Magnetization steps of spins 1 on a closed ladder of 6 rungs with crossed diagonals

All 12 sites have spin s = 1. H = Σ J Sᵢ·Sⱼ over 30 bonds:
J = 2 on 1–7, 2–8, 3–9, 4–10, 5–11, 6–12
J = 1 on the path 1–2–…–12, 1–6, 1–8, 1–12, 2–7, 2–9, 3–8, 3–10, 4–9, 4–11, 5–10, 5–12, 6–11, 7–12
Bound the lowest energy E(S) of each total spin. With M the total Sᶻ, which M are provably the ground state's in H − hM?

Bounds on E(S) are rounded outwards (lower ones down, upper ones up). Gaps, steps and percentages come from the printed numbers.

The polarized state has E(12) = 24×1 + 6×2 = 36. A magnon Σ uᵢS⁻ᵢ lowers this by ε if εuᵢ = Σⱼ J sⱼ(uᵢ − uⱼ). Here Σⱼ J sⱼ is 6 on every site, which leads to ε(ε − 2)²(ε − 6)²(ε − 8)⁷ = 0. The largest ε is 8 (7-fold). With each spin split into 2s spins 1/2, magnons are bosons whose hard cores and SᶻSᶻ repulsion (J > 0) only raise the energy, so E(12 − k) ≥ 36 − 8k, and ε is the saturation field. A mode with this ε has u = 1 on {1} and −1 on {7}, and 0 elsewhere. Others live on {3,9} and {5,11}. No bond joins these sets, so the bound is attained for k ≤ 3, and M jumps by at least 3 at h = 8.

For S = 3, split H − 2M into solvable pieces and their symmetry images, whose minima add up to a lower bound. S(A) sums the spins on the sites A. M′ is a piece's own M:
  0.5 S(1,2,7,8)² − M′ is least at spin 0: 0.5×0 − 1×0 = 0 [6 images]
Bonds in several pieces get their full J: 2×1 = 2 on 1–7 (and bonds equivalent by symmetry). The pieces' fields total 2×1 = 2 on every site. Subtract the squares' s(s+1) terms, 24. The sum is −24, so at M = S, E(S) ≥ −24 + 2S.

A moment bound minimizes ⟨H⟩ requiring only ⟨O†O⟩ ≥ 0 for spin polynomials O of a given degree (at degree 3, scalars and vectors on connected sites), and that S² acts as S(S+1) in the moments used. From degree 2 it also uses two facts about a sector's lowest state: ⟨[H, Sᵢ·Sⱼ×Sₖ]⟩ = 0, and ⟨[O, [H, O]]⟩ ≥ 0 for O = Σ c Sᵢ·Sⱼ. At S = 3 the sizes are 4 (<0.1 s), 46 (<0.1 s) and 194 (0.2 s) moments. Certified bounds on E(S), with the pieces retuned for each S:
S | multiplets | magnons ≥ | pieces ≥ | degree 1 ≥ | degree 2 ≥ | degree 3 ≥ | trial ≤
11 | 11 | 28.000 | 28.000 | 19.999 | 27.333 | 27.808 | 28.000
10 | 66 | 20.000 | 20.000 | 12.666 | 19.333 | 19.775 | 20.000
9 | 274 | 12.000 | 12.000 | 5.999 | 11.999 | 11.999 | 12.000
8 | 869 | 4.000 | 6.000 | −0.001 | 5.333 | 5.338 | 6.001
7 | 2211 | −4.000 | 0.000 | −5.334 | −0.667 | −0.667 | 0.001
6 | 4642 | −12.000 | −6.000 | −10.001 | −6.001 | −6.001 | −5.999
5 | 8162 | −20.000 | −10.000 | −14.001 | −10.667 | −10.661 | −9.999
4 | 12,078 | −28.000 | −14.000 | −17.334 | −14.667 | −14.656 | −13.999
3 | 14,938 | −36.000 | −18.000 | −20.001 | −18.001 | −18.001 | −17.999
2 | 15,026 | −44.000 | −20.000 | −22.001 | −20.667 | −20.383 | −19.999
1 | 11,298 | −52.000 | −22.000 | −23.334 | −22.664 | −22.312 | −21.999
0 | 4213 | −60.000 | −24.000 | −24.001 | −24.001 | −24.001 | −23.999

Relative to the spectrum's width, about 36 + 23.999 = 59.999, the worst gaps to the trial energies are 60% for magnons (at S = 0), mere rounding for pieces, 13% for degree 1 (at S = 11), 1.1% for degree 2 (at S = 2) and 1.1% for degree 3 (at S = 7).

M = S is lowest wherever its trial energy − hS is below the lower bound − hS′ of every other spin S′. That proves these steps below saturation:
  M = 0 between h = 0 and −22 + 23.999 = 1.999
  M = 3 between h = −17.999 + 20 = 2.001 and −14 + 17.999 = 3.999
  M = 6 between h = −5.999 + 10 = 4.001 and 0 + 5.999 = 5.999
  M = 9 between h = 12 − 6 = 6 and 20 − 12 = 8
The widest of these, at 3/4 of the full M, spans 25% of the saturation field. The table leaves M = 1, 2, 4, 5, 7 and 8 undecided.